Choosing moments to bound the energy of a seven-site piece of the triangular lattice in the Hubbard model

The sites, with one orbital each, lie on a triangular grid:

 1   2   3   4   5
   6           7

The eight nearest-neighbour bonds are 1–2–3–4–5, 1–6, 2–6, 4–7 and 5–7. The Hamiltonian is H = −t Σ hᵢⱼ + U Σ nᵢ↑nᵢ↓, where hᵢⱼ = Σσ (c†ᵢσ cⱼσ + h.c.) hops along a bond. Here t = 1 and U = 12, so energies are in units of t.

E₀ is the lowest energy of this finite lattice model with six electrons. Which of 12 families of constraints raise a lower bound on it most?

Bounds are rounded outwards (lower ones down, upper ones up), and in the table of candidates, shares between 1.5% and 2% are rounded down. Unless stated otherwise, gaps and percentages come from the printed numbers.

The one-electron levels are −2.343, −2, −0.471, 1 (three times) and 1.814, so six free electrons close a shell below a gap of 1.471, at a total of −9.63. With the interaction, the best determinant found, with Sᶻ = 1, gives E₀ ≤ −2.4829, and a Lanczos vector of spin 0 over 1225 determinants gives E₀ ≤ −3.8126. Their difference, 1.3297, serves as the correlation energy.

A ground state makes the matrix ⟨A†B⟩ positive semidefinite for A, B in any list of operators, and has ⟨A†(Σnᵢ − 6)⟩ = 0, so the least ⟨H⟩ under these conditions is a lower bound. The first list has 1, cᵢσ, nᵢ, nᵢ↑nᵢ↓, cᵢ↑cᵢ↓, the spins Sᵢ and their adjoints. Averaging over spin rotations and the eight permutations of the sites that preserve H leaves 52 unknown moments, and the bound is −9.4695. No state has the optimal moments found. They make site 3 empty, single and double with probabilities p₀ = 0.000, p₁ = 1.000 and p₂ = 0.000, for which Cauchy–Schwarz limits √(⟨h₂₃⟩² + ⟨h₃₄⟩²) to √(8p₁)(√p₀ + √p₂) = 0.00, yet they have √(1.292² + 1.292²) = 1.83.

At site 2 the equations of motion are
  [c₂↑, H] = −c₁↑ − c₃↑ − c₆↑ + 12n₂↓c₂↑,
  [n₂↓c₂↑, H] = 12n₂↓c₂↑ − (n₂↓c₁↑ − S⁻₂c₁↓ + c†₁↓c₂↑c₂↓) − (n₂↓c₃↑ − S⁻₂c₃↓ + c†₃↓c₂↑c₂↓) − (n₂↓c₆↑ − S⁻₂c₆↓ + c†₆↓c₂↑c₂↓).
They suggest some of these 12 candidates, each taken together with adjoints, spin-rotated images and i ↔ j:
- Hubbard operators: nᵢ↓cᵢ↑ on the 7 sites
- bond hops: c†ᵢσ cⱼσ′ on the 8 bonds
- bond pairs: cᵢσ cⱼσ′ on the 8 bonds
- spin-dressed electrons: Sᶻᵢcⱼ↑ + S⁻ᵢcⱼ↓ on the 8 bonds
- charge-dressed electrons: nᵢcⱼ↑ on the 8 bonds
- pair-dressed holes: c†ⱼ↓cᵢ↑cᵢ↓ on the 8 bonds
- exchange operators: Sᵢ·Sⱼ on the 8 bonds
- distant hops: c†ᵢσ cₖσ′ on the 5 pairs i, k two bonds apart
- distant pairs: cᵢσ cₖσ′ on the 5 pairs i, k two bonds apart
- three-site operators: the spin-½ parts of c†cc, one factor per site, on the 7 connected triples
- three-site density matrices: ρ ⪰ 0 on the 7 connected triples
- stationarity conditions: ⟨[H, A†B]⟩ = 0, true of any eigenstate, for A and B of the form cᵢ↑ or nᵢ↓cᵢ↑

Each round tries every candidate left. The table gives the share of the remaining gap that it closes, and the best is kept. A row ends when its family is kept. We stop after six rounds. Figures for sets whose bounds aren't printed use unrounded values.

candidate | round 1 | round 2 | round 3 | round 4 | round 5 | round 6
Hubbard operators | 85% | 48%
bond hops | 71% | 33% | 22% | 0% | 0% | 1%
bond pairs | 61% | 27% | 34% | 5% | 0.4% | 0.1%
spin-dressed electrons | 0% | 24% | 55%
charge-dressed electrons | 40% | 0% | 26% | 21% | 21% | 44%
pair-dressed holes | 56% | 9% | 15% | 23%
exchange operators | 0% | 11% | 6% | 0% | 0% | 0%
distant hops | 1.5% | 0.3% | 0% | 0% | 0% | 0%
distant pairs | 1% | 0% | 0% | 0% | 0% | 0%
three-site operators | 0% | 0% | 10% | 19% | 24%
three-site density matrices | 95%
stationarity conditions | 0% | 14% | 19% | 7% | 12% | 9%

round | added | moments | largest block | seconds for the kept set | E₀ ≥ | gap/correlation energy
1 | three-site density matrices | 217 | 8 | 0.2 | −4.0687 | 19%
2 | Hubbard operators | 222 | 8 | 0.2 | −3.9464 | 10%
3 | spin-dressed electrons | 254 | 11 | 0.1 | −3.8728 | 4.5%
4 | pair-dressed holes | 311 | 16 | 0.1 | −3.8589 | 3.5%
5 | three-site operators | 568 | 28 | 0.5 | −3.8477 | 2.6%
6 | charge-dressed electrons | 685 | 33 | 0.6 | −3.8322 | 1.5%

The spin-dressed electrons work together with the three-site density matrices: they raise the bound by under 0.001 in round 1, but by 0.061 in round 2. Once the three-site density matrices are in, the gain from Hubbard operators falls from 4.811 to 0.1223. Leaving one family out of the final set multiplies its gap by 2.1 (three-site density matrices), 2.5 (Hubbard operators), 2.7 (spin-dressed electrons), 1.67 (pair-dressed holes), 1.87 (three-site operators) and 1.79 (charge-dressed electrons).

Here are some uncertified moments of the optima found, beside the symmetry-averaged trial state's.

moment | round 1 | round 2 | round 6 | trial state
⟨n₁⟩ | 0.865 | 0.867 | 0.871 | 0.873
⟨n₂⟩ | 0.823 | 0.814 | 0.809 | 0.807
⟨n₃⟩ | 0.894 | 0.905 | 0.900 | 0.896
⟨n₁↑n₁↓⟩ | 0.013 | 0.014 | 0.014 | 0.014
⟨n₂↑n₂↓⟩ | 0.025 | 0.022 | 0.018 | 0.018
⟨n₃↑n₃↓⟩ | 0.023 | 0.018 | 0.020 | 0.020
⟨h₁₂⟩ | 0.739 | 0.629 | 0.554 | 0.542
⟨h₁₆⟩ | 0.504 | 0.710 | 0.775 | 0.789
⟨h₂₃⟩ | 0.809 | 0.716 | 0.712 | 0.705
⟨S₁·S₂⟩ | −0.305 | −0.154 | −0.102 | −0.089
⟨S₁·S₆⟩ | −0.101 | −0.404 | −0.514 | −0.539
⟨S₂·S₃⟩ | −0.373 | −0.372 | −0.347 | −0.334

The mean occupations per one-electron orbital, each rounded on its own, are:

level | round 1 | round 2 | round 6 | trial state
−2.343 | 1.784 | 1.604 | 1.545 | 1.534
−2.000 | 1.655 | 1.501 | 1.482 | 1.481
−0.471 | 0.673 | 1.246 | 1.326 | 1.333
1.000 | 0.494 | 0.414 | 0.397 | 0.397
1.814 | 0.408 | 0.407 | 0.456 | 0.460

With the multipliers checked in interval arithmetic, the families kept give −3.8322 ≤ E₀ ≤ −3.8126. For other values of U, here is the bracket with the first list and Hubbard operators, and the share of it that one more family closes.

U | −8 | −2 | 1 | 2 | 4 | 8 | 16
E₀ ≤ | −26.723 | −12.782 | −8.381 | −7.354 | −5.889 | −4.446 | −3.467
E₀ ≥ | −27.256 | −12.938 | −8.441 | −7.567 | −6.442 | −5.275 | −4.291
bond hops | 4% | 20% | 38% | 42% | 42% | 36% | 24%
bond pairs | 0% | 0% | 0% | 0% | 5% | 5% | 0%
spin-dressed electrons | 16% | 56% | 79% | 79% | 75% | 70% | 69%
charge-dressed electrons | 60% | 69% | 64% | 54% | 38% | 29% | 31%
pair-dressed holes | 27% | 29% | 24% | 14% | 6% | 4% | 3%
exchange operators | 0% | 0% | 0% | 0% | 0% | 0% | 0%
distant hops | 0% | 0% | 0% | 0% | 0% | 0% | 0%
distant pairs | 0% | 0% | 0% | 0% | 0% | 0% | 0%
three-site operators | 10% | 42% | 35% | 30% | 21% | 15% | 10%
three-site density matrices | 70% | 64% | 72% | 78% | 81% | 82% | 87%
stationarity conditions | 1% | 0.3% | <0.1% | <0.1% | 1% | 2% | 1%